The ground-state spin of Fe₄Cr₄ as a pair of butterflies linked at the bodies

Sites 1, 2, 5, 6 are Fe³⁺ (s = 5/2); sites 3, 4, 7, 8 are Cr³⁺ (s = 3/2). H = Σ J Sᵢ·Sⱼ over 12 bonds (model values, cm⁻¹):
J = 50 on 1–2, 5–6
J = 12 on 1–3, 1–4, 2–3, 2–4, 5–7, 5–8, 6–7, 6–8
J = 10 on 1–5, 2–6
Without diagonalizing, which total spin from 0 to 16 has the least energy E(S)? M is the total Sᶻ.

Bounds are rounded outwards (lower ones down, upper ones up). Differences and the percentage come from the printed bounds.

Lieb–Mattis fails on the loop 1–2–3–1, with its 3 antiferromagnetic bonds. A best collinear state turns 2, 5 down and frustrates 1–3, 1–4, 6–7, 6–8, for an energy −1110 + 2×180 = −750 and |M| = 6. Others tie with it at |M| = 0 and 3.

S(A) sums the spins on the sites A, and a ⊗ b → c gives the sizes of two spins and of their sum. In a coupled state Sᵢ acts as gᵢS(A) (projection theorem), with g = 1 at first. Joining A to B adds the energy K times the product S(A)·S(B), where K = Σ J gᵢgⱼ over the bonds between them:
  Align S(1,6) to 5: g = 1/2.
  Align S(2,5) to 5: g = 1/2.
  Align S(3,4,7,8) to 6: g = 1/4.
  S(1,6) with S(2,5), 5 ⊗ 5 → 1: product (2 − 30 − 30)/2 = −29, K = 2×50×(1/2)×(1/2) + 2×10×(1/2)×(1/2) = 30, energy −870; g scales by 1/2 and 1/2.
  S(1,2,5,6) with S(3,4,7,8), 1 ⊗ 6 → 5: product (30 − 2 − 42)/2 = −7, K = 8×12×(1/4)×(1/4) = 6, energy −42.
So min E ≤ −870 − 42 = −912, with S = 5. A matrix-product state certifies E(0) ≤ −964.91. Any sector with a lower bound above that is out.

Split H − 86M into solvable pieces, whose minima add up to a lower bound. M′ is a piece's own M:
  16 S₁·S₂ − 16M′ is least at 5/2 ⊗ 5/2 → 0: 16×(−8.75) − 16×0 = −140; likewise S₅·S₆
  6 S(1,2,3)² − 30M′ is least at spin 3/2: 6×3.75 − 30×(3/2) = −22.5; likewise S(1,2,4)², S(5,6,7)² and S(5,6,8)²
  10 S(1,6)·S(2,5) − 10M′ is least at 5 ⊗ 5 → 0: 10×(−30) − 10×0 = −300
Bonds in several pieces get their full J: 16 + 2×12 + 10 = 50 on 1–2 (and bonds equivalent by symmetry). The pieces' fields total 2×30 + 16 + 10 = 86 on 1, 2, 5, 6; 30 on 3, 4, 7, 8. The field missing on single spins costs at most 4×56×(3/2) = 336. Subtract the squares' s(s+1) terms, 510. The sum is −2×140 − 4×22.5 − 300 − 336 − 510 = −1516, so at M = S, E(S) ≥ −1516 + 86S. That reaches −964.91 at S ≈ 6.41, and excludes S ≥ 7.

A moment bound minimizes ⟨H⟩ requiring only ⟨O†O⟩ ≥ 0 for spin polynomials O of a given degree (at degree 3, scalars and vectors on connected sites), and that S² acts as S(S+1) in the moments used. Optimality adds two facts about a sector's lowest state: ⟨[H, Sᵢ·Sⱼ×Sₖ]⟩ = 0, and ⟨[O, [H, O]]⟩ ≥ 0 for O = Σ c Sᵢ·Sⱼ. Certified bounds on E(S) (costs are for S = 0), with a dash where one wasn't run:
S | multiplets | degree 1 (7 moments, <0.1 s) ≥ | degree 2 (67, <0.1 s) ≥ | + optimality (67, <0.1 s) ≥ | + degree 3 (258, 0.8 s) ≥ | trial ≤
0 | 852 | −1093.21 | −976.71 | −973.38 | −965.35 | −964.91
1 | 2428 | −1092.83 | −976.69 | −973.92 | −965.61 | −964.13
2 | 3652 | −1092.09 | −975.98 | −973.54 | −965.45 | −962.55
3 | 4378 | −1090.98 | −974.41 | −972.30 | −964.87 | –
4 | 4566 | −1089.50 | −971.89 | −970.01 | −963.74 | –
5 | 4280 | −1087.65 | −967.54 | −966.46 | −961.74 | −912.00
6 | 3656 | −1084.80 | −952.16 | – | – | –
The spins not listed are already excluded.

Degree 1 removes none; degree 2 removes S = 6; optimality removes none; degree 3 removes S = 3, 4 and 5. E(0) is enclosed to 0.44 cm⁻¹ (0.046% of 964.91). The bounds don't decide among S = 0, 1 and 2. The trial energy for S = 1 is 0.78 cm⁻¹ above that for 0, and E(1) is enclosed to 1.48.

Uncertified, symmetrized ⟨Sᵢ·Sⱼ⟩ at S = 0 in the last relaxation (trial state in brackets), for one bond of each symmetry class: −8.04 (−8.04) on 1–2, −0.48 (−0.48) on 1–3, −5.75 (−5.78) on 1–5.